A sum of squares for the transverse-field Ising model on an infinite comb

Each site has a spin ½ with Pauli matrices X, Y, Z, and a string is a product of these. H is the sum of h over all shifts of the site numbers by multiples of 2. Enclose the ground-state energy per cell, e₀, for
  (a) h = Z₁Z₂ + 4Z₁Z₃ − 4X₁ − 4X₂
  (b) h = Z₁Z₂ + Z₁Z₃ − 2X₁ − 2X₂

Bounds are rounded outwards (lower ones down, upper ones up). Unless stated otherwise, percentages come from the rounded numbers as printed.

(a) Giving each term its own lowest eigenvalue, e₀ ≥ −13. The aim is to write the energy as a constant plus squares A†A, whose means cannot be negative. H is unchanged by shifts. Average the ground state over them, and write ≃ between operators that then have equal means. In A†A, two strings with real coefficients leave a cross term only if they commute, and a relative factor i reverses that. Take
  A₁ = 8 + 2Z₃Z₅ − 5X₅ − 4Z₁Z₅
    A₁² = 109 + 32Z₃Z₅ − 80X₅ − 64Z₁Z₅ − 16Z₁Z₃ ≃ 109 + 16Z₁Z₃ − 80X₁ − 64Z₁Z₅
  A₂ = 8 + 2Z₁Z₃ + 4Z₃Z₅ − 7X₃ + 2iZ₁Y₃ + Z₁Z₅
    A₂†A₂ = 138 + 68Z₁Z₃ + 68Z₃Z₅ − 104X₃ + 32Z₁Z₅ + 2Z₁X₃Z₅ ≃ 138 + 136Z₁Z₃ − 104X₁ + 32Z₁Z₅ + 2Z₁X₃Z₅
  A₃ = 4 + Z₁Z₂ − 4X₂
    A₃² = 33 + 8Z₁Z₂ − 32X₂
Let W = A₁² + 2A₂†A₂ + 9A₃², and compare it with the energy term by term:
operator | coefficient in W | in 72h
Z₁Z₂ | 9·8 = 72 | 72
Z₁Z₃ | 16 + 2·136 = 288 | 288
X₁ | −80 + 2·(−104) = −288 | −288
X₂ | 9·(−32) = −288 | −288
Z₁Z₅ | −64 + 2·32 = 0 | 0
Z₁X₃Z₅ | 2·2 = 4 | 0
1 | 109 + 2·138 + 9·33 = 682 | 0
So 72h ≃ W − 682 − 4Z₁X₃Z₅. As ⟨W⟩ ≥ 0 and no string's mean exceeds 1 in size, e₀ ≥ (−682 − 4)/72 = −343/36 ≥ −9.5278.

For an upper bound, take these blocks side by side (unnormalized, with Z = 1 on ↑), repeated every four sites:
  5|↑⟩ + 4|↓⟩ on site 2, with ⟨X₂⟩ = 40/41, ⟨Z₂⟩ = 9/41
  2|↑↑⟩ + 7|↑↓⟩ + |↓↑⟩ + 2|↓↓⟩ on sites 3 and 5, with ⟨X₃⟩ = ⟨X₅⟩ = 16/29, ⟨Z₃⟩ = 24/29, ⟨Z₅⟩ = −24/29, ⟨Z₃Z₅⟩ = −21/29
  4|↑⟩ + 5|↓⟩ on site 4, with ⟨X₄⟩ = 40/41, ⟨Z₄⟩ = −9/41
A term's mean is the product of its parts' means in the blocks. The terms of h and of its shift by 2 give e₀ ≤ [(−24/29)·(9/41) + 4·(−24/29)·(24/29) − 4·(16/29) − 4·(40/41) + (24/29)·(−9/41) + 4·(−21/29) − 4·(16/29) − 4·(40/41)]/2 ≤ −9.1090.

Hence −9.5278 ≤ e₀ ≤ −9.1090, a gap of 4.6% of the trial energy's depth below the spectrum's mean (at 0). A ring of 12 sites gives −9.241 (uncertified). Of the unrounded lower bound's slack in that ring, in shares rounded to add up, the squares in turn hold 53%, 26%, 6%, and the leftover terms 15%.

(b) Term by term, e₀ ≥ −6. Average as before. Take
  A₁ = 4 + Z₁Z₃ + Z₃Z₅ − 3X₃ + iZ₃Y₄
    A₁†A₁ = 28 + 8Z₁Z₃ + 8Z₃Z₅ − 24X₃ + 2Z₁Z₅ − 6Y₃Y₄ ≃ 28 + 16Z₁Z₃ − 24X₁ + 2Z₁Z₅ − 6Y₁Y₂
  A₂ = 4 + Z₁Z₃ − 4X₁ + iZ₁Y₂ − Z₁Z₅
    A₂†A₂ = 35 + 8Z₁Z₃ − 32X₁ − 8Z₁Z₅ − 2Z₃Z₅ − 8Y₁Y₂ ≃ 35 + 6Z₁Z₃ − 32X₁ − 8Z₁Z₅ − 8Y₁Y₂
  A₃ = 9 + 4Z₁Z₂ − 8X₂ − 2iY₁Z₂
    A₃†A₃ = 165 + 72Z₁Z₂ − 144X₂ − 16X₁ + 32Y₁Y₂
Let W = 4A₁†A₁ + A₂†A₂ + A₃†A₃:
operator | in W | in 72h
Z₁Z₂ | 72 | 72
Z₁Z₃ | 4·16 + 6 = 70 | 72
X₁ | 4·(−24) − 32 − 16 = −144 | −144
X₂ | −144 | −144
Z₁Z₅ | 4·2 − 8 = 0 | 0
Y₁Y₂ | 4·(−6) − 8 + 32 = 0 | 0
1 | 4·28 + 35 + 165 = 312 | 0
So 72h ≃ W − 312 + 2Z₁Z₃. Thus e₀ ≥ (−312 − 2)/72 = −157/36 ≥ −4.3612.

For an upper bound, start from the state with X₁ = X₂ = X₃ = X₄ = 1, repeated every four sites. With c = cos θ and s = sin θ, U = exp(iθG/2) has U†PU = cP + i·sPG if P anticommutes with G. Apply U, with all its repeats, in turn for
  G = Z₃Y₅, c₁ = 24/25, s₁ = −7/25
  G = Z₁Y₂, c₂ = 24/25, s₂ = −7/25
  G = Z₃Y₄, c₃ = 24/25, s₃ = −7/25
Only products of the fixed strings have nonzero means in the starting state, so ⟨Z₁Z₂⟩ = s₂ = −7/25, ⟨Z₁Z₃⟩ = 0, ⟨X₁⟩ = c₁c₂ = 576/625, ⟨X₂⟩ = c₂ = 24/25, ⟨Z₃Z₄⟩ = s₃ = −7/25, ⟨Z₃Z₅⟩ = s₁ = −7/25, ⟨X₃⟩ = c₁c₃ = 576/625, ⟨X₄⟩ = c₃ = 24/25. The terms of h and of its shift by 2 give e₀ ≤ [−7/25 − 2·(576/625) − 2·(24/25) − 7/25 − 7/25 − 2·(576/625) − 2·(24/25)]/2 = −4.1832.

Hence −4.3612 ≤ e₀ ≤ −4.1832, a gap of 4.3% of the trial energy's depth below the spectrum's mean (at 0). A ring of 12 sites gives −4.261. The squares hold 52%, 26%, 2%, and the leftover terms 20%.